Ground state of 5 logarithmic charges on the real line beside 1 fixed charge

5 classical unit charges move on the real line, with the pair energy −ln|x − x′|. Each also has the energy U(x) = x²/2 − (1/2)x − 2 ln|x|, from a displaced harmonic trap and a charge 2 fixed at 0. Find the lowest energy E₀, and how many charges lie on each side of 0.

Bounds, including the cost of any other n, are rounded outwards (lower ones down, upper ones up). Gaps come from the printed bounds.

With the order fixed, and the number n of charges left of 0, every term is convex, so the energy lies above its tangent plane and a stationary point is that sector's minimum. Following Stieltjes, let y = Π(x − x_i). The force on x_i from the other mobile charges is y″/(2y′), and must equal U′ = x − 1/2 − 2/x. So xy″ + (−2x² + x + 4)y′ vanishes at all 5 zeros of y, and is a multiple of y. The leading power fixes the factor as −10x + λ, with λ still free.

Moving −10xy to the left leaves a tridiagonal eigenvalue problem for λ:
1 ↦ 10x
x ↦ 8x² + x + 4
x² ↦ 6x³ + 2x² + 10x
x³ ↦ 4x⁴ + 3x³ + 18x²
x⁴ ↦ 2x⁵ + 4x⁴ + 28x³
x⁵ ↦ 5x⁵ + 40x⁴
The leading minors of λ minus this matrix, by the three-term recursion, are
λ
λ² − λ − 40
λ³ − 3λ² − 118λ + 80
λ⁴ − 6λ³ − 217λ² + 542λ + 4080
λ⁵ − 10λ⁴ − 305λ³ + 1746λ² + 15128λ − 25280
λ⁶ − 15λ⁵ − 335λ⁴ + 3751λ³ + 23758λ² − 144280λ − 200000

The last has 6 real roots. Each gives a y with a different n, as isolating its zeros in interval arithmetic shows, so every sector is covered. Σx and E use the unrounded zeros.
λ | Σx | zeros | n | E, at least
−14.764 | 9.882 | 0.598, 1.207, 1.887, 2.646, 3.545 | 0 | −0.0714
−7.825 | 6.413 | −1.758, 0.848, 1.59, 2.396, 3.336 | 1 | −4.0337
−1.199 | 3.099 | −2.157, −1.166, 1.214, 2.106, 3.102 | 2 | −5.100743
5.526 | −0.263 | −2.452, −1.546, −0.789, 1.71, 2.814 | 3 | −3.4365
12.719 | −3.859 | −2.706, −1.848, −1.146, −0.551, 2.391 | 4 | 1.0608
20.543 | −7.772 | −2.939, −2.114, −1.443, −0.873, −0.403 | 5 | 8.7025
Each sector attains its E, so −5.100743 ≤ E₀ ≤ −5.100742, with n = 2. Any other n costs at least 1.0 more. For n = 2, y ≈ x⁵ − 3.099x⁴ − 5.972x³ + 18.64x² + 5.982x − 19.96.

Cluster bounds, for comparison. Averaging over all subsets of m charges, E is 20/(m(m − 1)) times the mean energy of a subset in the weaker field tU, with t = (m − 1)/4. The same equation gives a subset's minimum. The last column is the gap per pair, relative to the unit coupling.
m | t | best positions | minimum | factor | lower bound | gap
2 | 1/4 | −1.682, 2.346 | −1.12101 | 10 | −11.211 | 61%
3 | 1/2 | −1.734, 1.348, 2.905 | −2.33235 | 10/3 | −7.775 | 27%
4 | 3/4 | −2.198, −1.06, 1.579, 2.853 | −3.40100 | 5/3 | −5.669 | 5.7%